A Peierls distortion of the extended Hubbard model on the trimerized chain at n = 1/3

Spin-½ electrons move on an infinite one-dimensional lattice with sites A, B, C, D, E and F in each cell. Each cell's bonds, with the far end's cell offset in brackets, are of two types:
  α (in trimers): A–B, B–C, D–E, E–F, with t = 1, V = 1
  β (between trimers): C–D, F–A(1), with t = 0.7, V = 0.7
Each site has two bonds.

  H = Σ_bonds [−t T_ij + V n_i n_j] + Σ_sites U d_i,

with T_ij = Σ_σ (c†_iσ c_jσ + h.c.), n_i = n_i↑ + n_i↓ and d_i = n_i↑ n_i↓. Here U = 4. There are n = 1/3 electrons per site, or 2 per cell, and e is the ground-state energy per site. A static distortion multiplies t by 1 + u on A–B and B–C, and by 1 − u on D–E and E–F, at an elastic cost Ku² per site, with |u| ≤ 1. For which K does the minimum of Φ = e(u) + Ku² provably lie at u ≠ 0, and where?

Bounds on e, Φ and |u| are rounded outwards (lower ones down, upper ones up), and the limits on K down. Gaps come from the printed numbers.

Lower bounds come from Anderson's argument. In a symmetry-averaged state equivalent terms have equal means, so one cell of H − μ Σ n_i has the same mean as any cluster operator h with the same total coefficient for each type of term. That mean is at least the lowest level of h over all particle numbers. The equivalent sites are A ~ C ~ D ~ F and B ~ E. At u ≠ 0 only the symmetries that keep the distortion count, so some types split. The coefficients are optimized on the sites B0 C0 D0 E0, and then on B0 C0 D0 E0 F0 A1 B1, in 0.4 s a point. Sites are named by position, so B1 is site B of cell 1. Upper bounds are from matrix-product states of bond dimension up to 56. The gap between the two is given relative to the energy 0.601 that the undistorted trial state gains over uncorrelated sites, filled at random so as to minimize just the on-site terms. At u = 0 these have energy 0.100.

At u = 0, with sites numbered from 1 as listed, the coefficients on four sites, at μ = −1.09, round to
  h = −4(T_12 + T_34)/2 − 1.4 T_23 + 16(d_2 + d_3)/2 + 8(d_1 + d_4)/2 + 4(n_1 n_2 + n_3 n_4)/2 + 1.4 n_2 n_3 + 4.36(n_2 + n_3)/2 + 2.18(n_1 + n_4)/2.
With 0, 1, 2, … electrons the lowest levels are about 0.00, −1.071, −1.074, 1.49, 5.08, 13.89, 24.02, 39.89, 58.68. The proved minimum gives e ≥ [−1.0739 − 1.09 × 2]/6 ≥ −0.543.

At u = 0.5, the coefficients on four sites, at μ = −0.73, round to
  h = −3 T_12 − T_34 − 1.4 T_23 + 8 d_2 + 4 d_1 + 8 d_3 + 4 d_4 + 2 n_1 n_2 + 2 n_3 n_4 + 1.4 n_2 n_3 + 1.46 n_2 + 0.73 n_1 + 1.46 n_3 + 0.73 n_4.
The levels are about 0.00, −2.201, −2.199, −0.63, 3.08, 10.83, 20.86, 36.11, 54.36. The proved minimum gives e ≥ [−2.2011 − 0.73 × 2]/6 ≥ −0.611.

The table's other lower bounds, including all those on 7 sites, come from separate certificates that are not shown. Unless stated otherwise, what follows uses the better lower bound in each row.
u | lower bound, 4 sites | lower bound, 7 sites | upper bound | gap
0 | −0.543 | −0.515 | −0.501 | 2.3%
0.1 | −0.546 | −0.535 | – | –
0.2 | −0.557 | −0.549 | −0.505 | 7.3%
0.3 | −0.572 | −0.566 | −0.513 | 8.8%
0.4 | −0.590 | −0.585 | −0.530 | 9.2%
0.5 | −0.611 | −0.607 | −0.553 | 9.0%
0.6 | −0.634 | −0.630 | −0.582 | 8.0%
0.8 | −0.690 | −0.689 | −0.650 | 6.5%
1 | −0.763 | −0.763 | – | –

The lattice distorts if some trial state has Φ below the lower bound at u = 0:
  u = 0.2: −0.505 is too high
  u = 0.3: −0.513 is too high
  u = 0.4: (−0.515 + 0.530)/0.4² proves it for K < 0.093
  u = 0.5: (−0.515 + 0.553)/0.5² proves it for K < 0.152
  u = 0.6: (−0.515 + 0.582)/0.6² proves it for K < 0.186
  u = 0.8: (−0.515 + 0.650)/0.8² proves it for K < 0.210
So u ≠ 0 for every K < 0.210. The bound from four sites would reach K < 0.167. If the trial energy at u = 0 were exact, the limit would be 0.232.

A symmetry reverses u, and e is concave in u since H is linear in it. So between grid points e lies above the chords of the lower bounds. At K = 0.17 the best trial state has Φ ≤ −0.650 + 0.17 × 0.8² ≤ −0.541.
range of u | slope of the chord | Φ is at least | verdict
0 to 0.1 | −0.2 | −0.534 | excluded
0.1 to 0.2 | −0.14 | −0.543 | possible
0.2 to 0.3 | −0.17 | −0.551 | possible
0.3 to 0.4 | −0.19 | −0.558 | possible
0.4 to 0.5 | −0.22 | −0.565 | possible
0.5 to 0.6 | −0.23 | −0.569 | possible
0.6 to 0.8 | −0.295 | −0.581 | possible
0.8 to 1 | −0.37 | −0.593 | possible
Solving for the crossings, and rounding outwards, leaves 0.18 ≤ |u| ≤ 1.

At K = 0.12, u = 0.8 gives Φ ≤ −0.573, which leaves 0.46 ≤ |u| ≤ 1. At K = 0.3, u = 0 gives Φ ≤ −0.501, which leaves |u| ≤ 0.78. At K = 1, u = 0 gives Φ ≤ −0.501, which leaves |u| ≤ 0.24.